Lehmann's bounds on three ¹A₁ levels of LiH₂³⁺ (isosceles triangle with apex angle 90°, R = 0.8 bohr)

Two electrons move in the continuum around fixed nuclei: H(1) and H(2) are each a distance R from Li, at an angle of 90°, where R = 0.8. In atomic units Ĥ = h₁ + h₂ + 1/r₁₂, with h = −∇²/2 − 1/r_H(1) − 3/r_Li − 1/r_H(2). Energies omit the nuclear repulsion, 2·3/0.8 + 1/1.131 ≈ 8.384. The point group is C2v, with H(1) at (0, 0.57, −0.34), Li at (0, 0, 0.23) and H(2) at (0, −0.57, −0.34). In the sector ¹A₁ (totally symmetric), the levels are E₀ ≤ E₁ ≤ …, with each multiplet counted once. Enclose the lowest few together.

Energy bounds are rounded outwards (lower ones and ρ down, upper ones up), and certified gaps are rounded up. Heights above E₀ and their percentages come from the printed bounds.

The states of h below −1.02 are counted by the eigenvalues above 1 of its Birman–Schwinger kernel. Expanding that in 1518 Sturmians, with a bound on the rest, shows that eigenvalue number 15 is at most 0.891, so there are only 14: 7×a₁ + 3×b₂ + 3×b₁ + a₂. Gaussian orbitals |i⟩ approximate those, and 6×a₁ + 3×b₂ + 3×b₁ + a₂ more allow for correlation. Bounds on their residuals prove h ≥ Σ eᵢ|i⟩⟨i| − 1.02(1 − P), where P projects on all 27. These are the main ones used below, with their radius about the centre of charge, their mean inverse distance from each kind of centre (which shows where they sit) and their e:

orbital | √⟨r²⟩ | ⟨1/r_H(1)⟩ | ⟨1/r_Li⟩ | e
1a₁ | 0.574 | 1.31 | 3.02 | −7.028
2a₁ | 1.14 | 1.19 | 1.24 | −3.132
3a₁ | 1.7 | 0.65 | 0.94 | −2.303
4a₁ | 2.3 | 0.61 | 0.57 | −1.447
5a₁ | 2.6 | 0.52 | 0.54 | −1.359
6a₁ | 2.4 | 0.51 | 0.53 | −1.351
7a₁ | 3.5 | 0.36 | 0.46 | −1.129

Without repulsion a configuration has its bare energy, the sum of its e. A state with an electron outside P is only known to lie above −7.028 − 1.02 = −8.048, a ceiling on every bound from these orbitals. Bazley's projection restores part of the repulsion: by Cauchy–Schwarz, 1/r₁₂ is at least the operator that is (Q r₁₂ Q)⁻¹ on a set Q of configurations and 0 elsewhere, so that replacement lowers every level.

Alone in Q, a configuration is lifted by 1/⟨r₁₂⟩, which is less than its true ⟨1/r₁₂⟩, while the others stay at their bare energies. The lowest few are:

sector | configuration | bare | ⟨r₁₂⟩ | bare + 1/⟨r₁₂⟩ | ⟨1/r₁₂⟩
¹A₁ | (1a₁)² | −7.028 − 7.028 = −14.056 | 0.7064 | −12.64 | 1.91
¹A₁ | 1a₁ 2a₁ | −7.028 − 3.132 = −10.160 | 1.131 | −9.28 | 1.23
¹A₁ | 1a₁ 3a₁ | −7.028 − 2.303 = −9.331 | 1.602 | −8.71 | 0.879
¹A₁ | 1a₁ 4a₁ | −7.028 − 1.447 = −8.475 | 2.253 | −8.03 | 0.571
¹A₁ | 1a₁ 5a₁ | −7.028 − 1.359 = −8.387 | 2.504 | −7.99 | 0.530
¹A₁ | 1a₁ 6a₁ | −7.028 − 1.351 = −8.379 | 2.253 | −7.94 | 0.534
¹A₁ | 1a₁ 7a₁ | −7.028 − 1.129 = −8.157 | 3.265 | −7.85 | 0.435

That projection supplies a ρ ≤ Eₙ. Take the lowest n Ritz functions ψ of K correlated Gaussians, with upper bounds λ and residuals r = (Ĥ − λ)ψ. If their matrix of (Ĥ − x)(Ĥ − ρ) has k negative eigenvalues, then at least k levels lie between x and ρ, so Eₙ₋ₖ > x. That is Lehmann's bound. Even with half its kinetic energy, h is certified to stay above −11.8. So with T the electrons' kinetic energy and any s > 0, Ĥ + c ≥ (T + s)/2 for c = 23.6 + s/2. Dividing the product by Ĥ + c gives a weighted bound, in which (ρ + c)μ takes the place of ‖r‖² when x is near λ, for a certified μ ≥ 2⟨r|(T + s)⁻¹|r⟩. For comparison, "one by one" estimates the gap from applying that to single functions from the top down, each taking as its ρ the better of the result for the level above and Bazley's bound on it.

¹A₁ has 13·14/2 (a₁⊗a₁) + 6·7/2 (b₂⊗b₂) + 6·7/2 (b₁⊗b₁) + 2·3/2 (a₂⊗a₂) = 136 configurations. With Q made from the lowest orbitals:

orbitals | size of Q | E₀ ≥ | E₁ ≥ | E₂ ≥ | E₃ ≥
1 | 1 | −12.641 | −10.160 | −9.331 | −8.475
2 | 3 | −12.612 | −9.331 | −9.249 | −8.475
3 | 4 | −12.604 | −9.331 | −9.246 | −8.475
4 | 5 | −12.600 | −9.331 | −9.245 | −8.475
6 | 12 | −12.566 | −9.231 | −8.670 | −8.387
9 | 20 | −12.562 | −9.212 | −8.668 | −8.379
14 | 41 | −12.549 | −9.208 | −8.645 | ceiling
20 | 81 | −12.510 | −9.160 | −8.621 | ceiling
27 | 136 | −12.375 | −9.096 | −8.569 | ceiling

Take n = 3, ρ = −8.048, s = 5 and c = 26.1. In brackets is each Ritz value's gap to its weighted lower bound, with both rounded outwards:

K | λ₀ | λ₁ | λ₂ | seconds
12 | −12.220 (0.837) | −8.965 (3.491) | −8.473 (3.190) | 0.9
24 | −12.270 (0.098) | −9.028 (0.800) | −8.530 (1.115) | 2.0
48 | −12.277 (0.020) | −9.046 (0.145) | −8.543 (0.202) | 5.0
96 | −12.2793 (0.0025) | −9.050 (0.017) | −8.546 (0.024) | 15
192 | −12.27950 (0.00028) | −9.0503 (0.0023) | −8.5465 (0.0036) | 49
384 | −12.279522 (0.000035) | −9.05042 (0.00031) | −8.54661 (0.00049) | 200

At K = 384, the certified gaps compare with the estimates from the matrix's diagonal alone:

level | ‖r‖²/(ρ − λ) | unweighted gap | μ(ρ + c)/(ρ − λ) | weighted gap | one by one
E₀ | 0.453/4.231522 ≈ 0.11 | 0.11 | 7.98×10⁻⁶·18.052/4.231522 ≈ 3.4×10⁻⁵ | 0.000035 | 4.2×10⁻⁵
E₁ | 0.476/1.00242 ≈ 0.47 | 0.48 | 1.70×10⁻⁵·18.052/1.00242 ≈ 0.00031 | 0.00031 | 0.00059
E₂ | 0.486/0.49861 ≈ 0.97 | 0.98 | 1.32×10⁻⁵·18.052/0.49861 ≈ 0.00048 | 0.00049 | 0.00048

level | leading configurations (uncertified) | best enclosure | height above E₀
E₀ | (1a₁)² 97% | [−12.279557, −12.279522] | —
E₁ | 1a₁ 2a₁ 93% | [−9.05073, −9.05042] | [3.228792, 3.229137] (±0.0053%)
E₂ | 1a₁ 3a₁ 91%, 1a₁ 7a₁ 6% | [−8.54710, −8.54661] | [3.732422, 3.732947] (±0.0070%)